The 5fπ level of NB¹¹⁺ at R = 3 bohr

An electron in ℝ³ has H = −½Δ − 7/r_A − 5/r_B in atomic units, with A and B fixed 3 apart. In ξ = (r_A+r_B)/3 and η = (r_B−r_A)/3, 5fπ has axial angular momentum m = 1, one node in ξ and 2 nodes in η. We enclose the 5fπ eigenvalue E.

Bounds are rounded outwards (lower ones down, upper ones up). Gaps and percentages come from the printed numbers, unless stated otherwise.

At R = 0 the level is the 5f state of charge 12, at −72/25. 3pπ, 4dπ and 5fπ never cross, so at large R they end at −49/18 (n = 3 on A), −49/32 (n = 4 on A) and −25/18 (n = 3 on B), 5fπ with parabolic numbers n₁ = 1, n₂ = 0.

With E = −(2/9)p², 2r_Ar_B(H−E) splits into
X = −∂(ξ²−1)∂ + 1/(ξ²−1) + p²(ξ²−1) − 36ξ on ξ > 1 and Y = −∂(1−η²)∂ + 1/(1−η²) + p²(1−η²) − 6η on |η| < 1.
Let α be X's second eigenvalue, and β Y's third. Both grow with p, and they cancel at the p of 5fπ. So any p and λ with α ≥ λ ≥ −β prove E ≥ −(2/9)p², and the reverse inequalities prove the reverse.

For a lower bound take p = 3.65 and λ = −19, and put ν = 36/2p = 360/73 and x = 7.3(ξ−1). Expand in Laguerre functions, f = √x e^(−x/2) Σ cₖLₖ⁽¹⁾(x), whose squared norms go as the binomials C(k+1,1). X is the diagonal 14.6(k+1) − ν(ν−1) − 36, plus D†D with D = x d/dx + x/2 − 287/73, minus 3.65/(x+14.6). D†D is a sum of squares that link neighbouring k. The last term is −1/4 plus more squares, since f²x/(x+14.6) is the minimum of (f−d)² + xd²/14.6 over a second series d with coefficients dₖ. Dropping the squares that reach k ≥ 3 can only lower X + 19. It leaves a diagonal tail ≥ 21.7 and this form, exact in the proof and rounded here:
−22.04c₀² − 14.88c₁² + 21.49c₂² + (3.432c₀ + 2c₁)² + 2(2.432c₁ + 3c₂)² + 0.25(c₀ − d₀)² + 0.5(c₁ − d₁)² + 0.75(c₂ − d₂)² + 0.03425(d₀ − d₁)² + 0.1027(d₁ − d₂)².
Gaussian elimination, here and below on the exact form, gives the pivots 0.284 (d₀), −10.2 (c₀), 0.633 (d₁), 5.62 (c₁), 0.835 (d₂), 2.05 (c₂). Each negative one counts an eigenvalue under λ, and with one negative pivot, α ≥ −19.

On series Σ (2l+1)uₗPₗ⁽¹⁾(η) of associated Legendre functions, Y − 19 has the form Σ C(l+1,2)[(2l+1)(l²+l−25)uₗ² + 6(l+2)(uₗ−uₗ₊₁)² + 13.3225(l+2)(l+3)(uₗ−uₗ₊₂)²/(2l+3)]. Dropping the squares that reach l ≥ 7 leaves a tail ≥ 31 and this symmetric 6×6 band matrix:
l | diagonal | to l+1 | to l+2 | pivot
1 | −19.03 | −18 | −31.97 | −19.0
2 | −80.81 | −72 | −114.2 | −63.8
3 | 4.424 | −180 | −266.5 | 85.5
4 | 712.9 | −360 | −508.7 | 788
5 | 2081 | −630 | – | 650
6 | 5780 | – | – | 3676
With 2 negative pivots, β ≥ 19 and E ≥ −(2/9)(3.65)² ≥ −2.961.

For an upper bound keep every square, but set the coefficients with k ≥ 3 or l ≥ 7 to zero, which can only raise α and β. At p = 3.59, λ = −19.4 and ν = 1800/359, X + 19.4 gives
−22.62c₀² − 16.51c₁² + 18.31c₂² + (3.514c₀ + 2c₁)² + 2(2.514c₁ + 3c₂)² + 3(1.514c₂)² + 0.25(c₀ − d₀)² + 0.5(c₁ − d₁)² + 0.75(c₂ − d₂)² + 0.03482(d₀ − d₁)² + 0.1045(d₁ − d₂)² + 0.2089d₂²,
with pivots 0.285 (d₀), −10.2 (c₀), 0.635 (d₁), 5.03 (c₁), 1.04 (d₂), −1.56 (c₂), so α < −19.4. Y − 19.4 gives Σ C(l+1,2)[(2l+1)(l²+l−25.4)uₗ² + 6(l+2)(uₗ−uₗ₊₁)² + 12.8881(l+2)(l+3)(uₗ−uₗ₊₂)²/(2l+3)]:
l | diagonal | to l+1 | to l+2 | pivot
1 | −21.27 | −18 | −30.93 | −21.3
2 | −90.53 | −72 | −110.5 | −75.3
3 | −22.11 | −180 | −257.8 | 50.8
4 | 656.6 | −360 | −492.1 | 568
5 | 2840 | −630 | – | −0.406
6 | 7961 | – | – | 5.10×10⁶
With 3 negative pivots, β < 19.4 and E < −2.864.

Keeping N Laguerre and L Legendre terms, and tuning p, gives these bounds on E. The spreads are the distances between the two bounds on α, and on β, at the true p.
N | L | α spread | β spread | lower | upper | gap/(−E) | time
0 | 0 | – | – | −5.49 | none | – | 5 ms
3 | 4 | 0.3 | 4 | −3.25 | −2.81 | 15% | 6 ms
3 | 6 | 0.3 | 0.3 | −2.930 | −2.874 | 1.9% | 8 ms
4 | 8 | 0.0008 | 0.002 | −2.88567 | −2.88543 | 0.0083% | 6 ms
5 | 10 | 1×10⁻⁶ | 4×10⁻⁶ | −2.88546514 | −2.88546466 | 1.7×10⁻⁵% | 9 ms
6 | 12 | 1×10⁻⁸ | 4×10⁻⁹ | −2.8854647154 | −2.8854647138 | 5.5×10⁻⁸% | 7 ms
The first row, with no squares, solves 8p + 18/p − 324/p² = 30.25. With long cuts but one whole group of squares omitted, the bound is −3.80 without p²(1−η²) (32% too low), −3.47 without D†D (20% too low), −3.42 without 6(1−η) (19% too low) and −2.8902 without the differences of the dₖ (0.16% too low).

Uncertified, the eigenfunctions of X and Y for 5fπ have ⟨ξ⟩ = 1.644, ⟨ξ²⟩ = 2.988, ⟨η⟩ = −0.037 and ⟨η²⟩ = 0.437. So ⟨1/r_A⟩ = (2/3)(1.644 − 0.037)/(2.988 − 0.437) = 0.420, ⟨1/r_B⟩ = (2/3)(1.644 + 0.037)/(2.988 − 0.437) = 0.439. Their unrounded values give ⟨−½Δ⟩ = 2.25 and, by the virial theorem, dE/dR = 0.21.

Stretching NB¹¹⁺ in 5fπ, cuts that reach a gap of 0.01% before rounding give:
R | p | N | L | E
1.5 | 1.9 | 4 | 7 | [−3.0998, −3.0995]
3 | 3.6 | 4 | 8 | [−2.8857, −2.8854]
5 | 5.6 | 4 | 10 | [−2.4904, −2.4901]
8 | 8.3 | 4 | 13 | [−2.1439, −2.1437]
12 | 12 | 4 | 13 | [−1.9300, −1.9298]
25 | 23 | 4 | 18 | [−1.6589, −1.6588]
At R = 1.5 the level is below both its limits, so neither −72/25 nor −25/18 bounds it from below.